A quadrilateral in the magnetic field B = 1.5

The vertices are (0, 0), (9, 2), (7, 3) and (1, 3). Bound the lowest eigenvalue λ₁ of the continuum (−i∇ − A)², with curl A = B and hard walls.

Bounds, including that on |A|, are rounded outwards (lower ones down, upper ones up). Percentages come from the printed bounds.

The flux is 1.5×15.5/2π = 3.70 quanta. Take A = B(0.1x − 0.8y + 1.1, 0.2x − 0.1y − 0.4).

corner | A/B | squared
(0, 0) | (1.1, −0.4) | 1.37
(9, 2) | (0.4, 1.2) | 1.6
(7, 3) | (−0.6, 0.7) | 0.85
(1, 3) | (−1.2, −0.5) | 1.69

So |A| ≤ 1.3B, and by the triangle inequality no √λₙ moves faster than 1.3 per unit of B. If the bound so carried for level n exceeds Ritz value n − 1, Lehmann–Goerisch restores tight lower bounds below n. Each step thus spends at least one level. At B = 0, where Lehmann–Goerisch starts the chain from Liu's bound on a higher level, 2.2117 ≤ λ₁ ≤ 2.2118. Each row carries one bound to the next field, checks it against the Ritz value below it, and encloses λ₁ there.

at the old B | new B | carried bound | Ritz | λ₁
λ₂₂ ≥ 23.46 | 0.03 | (√23.46 − 0.039)² ≥ 23.08 | λ₂₁ ≤ 22.49 | 2.211 to 2.212
λ₂₁ ≥ 22.27 | 0.04 | (√22.27 − 0.013)² ≥ 22.14 | λ₂₀ ≤ 21.93 | 2.212 to 2.213
λ₂₀ ≥ 21.46 | 0.07 | (√21.46 − 0.039)² ≥ 21.10 | λ₁₉ ≤ 20.71 | 2.212 to 2.213
λ₁₉ ≥ 20.49 | 0.11 | (√20.49 − 0.052)² ≥ 20.02 | λ₁₈ ≤ 19.63 | 2.213 to 2.214
λ₁₈ ≥ 19.45 | 0.14 | (√19.45 − 0.039)² ≥ 19.10 | λ₁₇ ≤ 18.92 | 2.214 to 2.215
λ₁₇ ≥ 18.76 | 0.22 | (√18.76 − 0.104)² ≥ 17.86 | λ₁₆ ≤ 17.68 | 2.218 to 2.219
λ₁₆ ≥ 17.54 | 0.25 | (√17.54 − 0.039)² ≥ 17.21 | λ₁₅ ≤ 17.06 | 2.220 to 2.221
λ₁₅ ≥ 16.93 | 0.34 | (√16.93 − 0.117)² ≥ 15.98 | λ₁₄ ≤ 15.85 | 2.228 to 2.229
λ₁₄ ≥ 15.75 | 0.41 | (√15.75 − 0.091)² ≥ 15.03 | λ₁₃ ≤ 14.90 | 2.235 to 2.236
λ₁₃ ≥ 14.84 | 0.43 | (√14.84 − 0.026)² ≥ 14.64 | λ₁₂ ≤ 14.46 | 2.238 to 2.239
λ₁₂ ≥ 14.38 | 0.55 | (√14.38 − 0.156)² ≥ 13.22 | λ₁₁ ≤ 13.15 | 2.254 to 2.255
λ₁₁ ≥ 13.09 | 0.65 | (√13.09 − 0.13)² ≥ 12.16 | λ₁₀ ≤ 12.10 | 2.271 to 2.272
λ₁₀ ≥ 12.04 | 0.76 | (√12.04 − 0.143)² ≥ 11.06 | λ₉ ≤ 11.00 | 2.293 to 2.294
λ₉ ≥ 10.95 | 0.87 | (√10.95 − 0.143)² ≥ 10.02 | λ₈ ≤ 9.920 | 2.319 to 2.320
λ₈ ≥ 9.901 | 0.99 | (√9.901 − 0.156)² ≥ 8.943 | λ₇ ≤ 8.878 | 2.350 to 2.351
λ₇ ≥ 8.850 | 1.1 | (√8.850 − 0.143)² ≥ 8.019 | λ₆ ≤ 7.913 | 2.382 to 2.383
λ₆ ≥ 7.905 | 1.22 | (√7.905 − 0.156)² ≥ 7.052 | λ₅ ≤ 6.966 | 2.421 to 2.422
λ₅ ≥ 6.952 | 1.42 | (√6.952 − 0.26)² ≥ 5.648 | λ₄ ≤ 5.581 | 2.494 to 2.495
λ₄ ≥ 5.572 | 1.5 | (√5.572 − 0.104)² ≥ 5.091 | λ₃ ≤ 4.420 | 2.52645 to 2.52647

After 19 steps with 696 quintic functions (6.2 s), 2.52645 ≤ λ₁ ≤ 2.52647, a width of 0.0064% of the magnetic shift, which is about 2.52647 − 2.2117 = 0.31477. Also 3.421 ≤ λ₂ ≤ 3.422 and 4.419 ≤ λ₃ ≤ 4.420. The Landau bound λ₁ ≥ B reaches 59% of λ₁, and the diamagnetic bound, which is the field-free 2.2117, reaches 88%. Uncertified, the field-free state has the position covariance C ≈ [0.839, 0.094; 0.094, 0.197], so its shift B² det C/tr C ≈ 0.340 in the best linear gauge is 1.08 times the true one.